Weighted cluster bounds for the Kondo lattice model on the chain of face-sharing octahedra at n = 5/9

Spin-½ electrons move on an infinite one-dimensional lattice with sites A, B and C in each cell. Each site i also has a localized spin ½, labelled i′. Each cell's bonds, with the far end's cell offset in brackets, are of two types:
  α (in triangles): A–B, A–C, B–C
  β (between triangles): A–B(1), A–C(1), B–A(1), B–C(1), C–A(1), C–B(1)
Each site has six bonds.

  H = −Σ_bonds t T_ij + Σ_sites J_K S_i·S_i′,

with T_ij = Σ_σ (c†_iσ c_jσ + h.c.), n_i = n_i↑ + n_i↓ and S_i the spin at i. Here t = 1 and J_K = −4. There are n = 5/9 electrons per site, or 5/3 per cell, and e is the ground-state energy per site. How well do clusters of 2 to 5 sites, and stars, bound e from below?

Bounds are rounded outwards (lower ones down, upper ones up), and levels are rounded down unless marked “about”. Unless stated otherwise, gaps and percentages come from the printed numbers.

Single bonds. Sharing each site's terms equally among its bonds writes H − μ Σ n_i, with μ = −5.4, as a sum of two-site operators h.
  α, 3 per cell: h = −T_12 − (2/3)(S_1·S_1′ + S_2·S_2′) + 0.9(n_1 + n_2). With N = 0 to 4 electrons the lowest levels are 0, −4/15, −0.2621, 23/15 and 3.6.
  β, 6 per cell: the same h as α.
A cell has ⟨Σ n_i⟩ = 5/3, so e ≥ [3 × (−0.2667) + 6 × (−0.2667) − 5.4 × 5/3]/3 = −3.8001.

Stars. Give each site its own terms, with μ = −1.5, and half of each of its bonds. Its neighbours then enter through a single orbital 2, with hopping ½√(Σt²).
  Σt² = 6 × 1², so h = −√1.5 T_12 − 4 S_1·S_1′ + 1.5 n_1, with lowest levels 0, −1, −1.6064, 0 and 3 for N = 0 to 4.
So e ≥ [3 × (−1.6064) − 1.5 × 5/3]/3 ≥ −2.4398.

Upper bounds come from trial states. Uncorrelated sites, filled at random so as to minimize just the on-site terms, have energy −5/9. A Fermi sea among frozen local spins (a net spin of 0.30 per site) gives e ≤ −1.9382. Matrix-product states of bond dimension 16, 40 and 100 give e ≤ −1.8767, −1.9367 and −1.9605, the last with Sᶻ = 1 per cell. A gap is the distance from a lower bound to −1.9605, relative to the energy −5/9 + 1.9605 ≈ 1.4049 gained over the uncorrelated sites.

Anderson's clusters. Averaging a ground state over the lattice's symmetries keeps its energy and gives equivalent terms equal means. All sites are equivalent. So if a cluster operator h has the same total coefficient, for each type of term, as one cell of H − μ Σ n_i, then 3e − (5/3)μ = ⟨h⟩, which is at least the lowest level λ of h over all sectors of particle number and Sᶻ. Each bound has its own best μ, and a cluster's means refer to a mixture of the lowest states of h with the right density. The table gives the lower bound on e when each total is shared equally, and when the shares are optimized. Sites are named by position, so B1 is site B of cell 1.
row | sites | shape | bonds | largest sector | equal weights | optimized | gap | seconds
(a) | A0 B0 C1 | triangle | 1α 2β | 56 | −3.5432 | −3.5432 | 113% | <0.1
(b) | A0 B0 C0 A1 | two triangles | 3α 2β | 346 | −3.5021 | −3.2375 | 91% | 0.4
(c) | A0 B0 C0 A1 B1 | four triangles | 4α 4β | 2252 | −2.8920 | −2.7650 | 57% | 2
(d) | A0 A1 B1 C1 A2 | three triangles | 3α 4β | 2252 | −2.8334 | −2.7132 | 54% | 2
At equal size, optimized (d) beats (c) despite having fewer bonds. No row reaches the star bound.

Number the sites as listed, from 1. Row (b) has bonds α 12 13 23, β 24 34. Its optimized weights, at μ = −1.22, round to
  h = −3.18(T_12 + T_13)/2 + 0.18 T_23 − 6(T_24 + T_34)/2 − 1.01 S_1·S_1′ − 5.6(S_2·S_2′ + S_3·S_3′)/2 − 5.39 S_4·S_4′ − 0.24 n_1 + 1.41(n_2 + n_3)/2 + 2.49 n_4.
With 0, 1, 2, … electrons the lowest levels are about 0.00, −4.38, −7.678, −7.683, −7.679, −6.99, −5.82, −0.05, 7.32. The proved minimum gives e ≥ [−7.6831 − 1.22 × 5/3]/3 ≥ −3.2389. A separate certificate, not shown, has less rounded coefficients, and its own minimum over all particle numbers gives −3.2375.

Row (c) has bonds α 12 13 23 45, β 15 24 34 35. Its optimized weights, at μ = −1.44, round to
  h = −1.18 T_12 − 0.83(T_13 + T_23)/2 − 0.99 T_45 − 3.03(T_15 + T_24)/2 − 2.97(T_34 + T_35)/2 − 2.65(S_1·S_1′ + S_2·S_2′)/2 − 3.19 S_3·S_3′ − 6.16(S_4·S_4′ + S_5·S_5′)/2 + 1.09(n_1 + n_2)/2 + 0.85 n_3 + 2.38(n_4 + n_5)/2.
The levels are about 0.00, −3.38, −5.896, −5.895, −5.848, −5.34, −4.58, −2.15, 1.03, 4.56, 8.64. The proved minimum gives e ≥ [−5.8964 − 1.44 × 5/3]/3 ≥ −2.7655. A separate certificate with less rounded coefficients gives −2.7650.

Row (d) has bonds α 23 24 34, β 13 14 35 45. In its certificate, at μ = −0.85, h is the sum over rows of the coefficient times the average of the operators.
operators | equal share | mean at equal shares (uncertified) | optimized coefficient, rounded
T_ij on α bonds, total −3:
  T_23, T_24 | 2/3 | 0.57 | −3.04
  T_34 | 1/3 | 1.09 | 0.04
S_i·S_i′, total −12:
  S_1·S_1′, S_5·S_5′ | 2/5 | 0.07 | −3.38
  S_2·S_2′ | 1/5 | 0.16 | −1.71
  S_3·S_3′, S_4·S_4′ | 2/5 | 0.06 | −6.91
n_i, total 2.55:
  n_1, n_5 | 2/5 | 0.44 | 0.8
  n_2 | 1/5 | 0.75 | 0.41
  n_3, n_4 | 2/5 | 0.57 | 1.34
The terms that leave no choice add −6(T_13 + T_14 + T_35 + T_45)/4.
The levels are about 0.00, −3.78, −6.722, −6.725, −6.727, −6.712, −5.91, −5.10, −3.87, 0.19, 5.10. The proved minimum gives e ≥ [−6.7266 − 0.85 × 5/3]/3 ≥ −2.7145. A separate certificate with less rounded coefficients gives −2.7132. Equal weights let ⟨T_34⟩ exceed ⟨T_23⟩ by 0.52, and the optimum brings both to about 0.79.

Reweighting (d) gains 0.1202, or 14% of its gap at equal weights. By the unrounded bounds of separate runs, reweighting only T_ij gives 94% of that gain, only S_i·S_i′ gives 16% and only n_i gives 4%. Reweighting all but T_ij gives 32%, all but S_i·S_i′ gives 94% and all but n_i gives 97%.

The gap 0.7527 of (d) splits among the terms of H by the difference of their uncertified means:
term | coefficient per site | mean in the bound | in the best trial state | part of the gap
T_ij on α bonds | −1 | 0.7942 | 0.6679 | 0.126
T_ij on β bonds | −2 | 0.7839 | 0.4625 | 0.643
S_i·S_i′ | −4 | 0.0878 | 0.0919 | −0.016

Result: −2.4398 ≤ e ≤ −1.9605, a gap of 34%. The lower bound comes from the stars, as worked above. The best mean-field energy found, −1.9382, is too high by 0.0223 to 0.5016.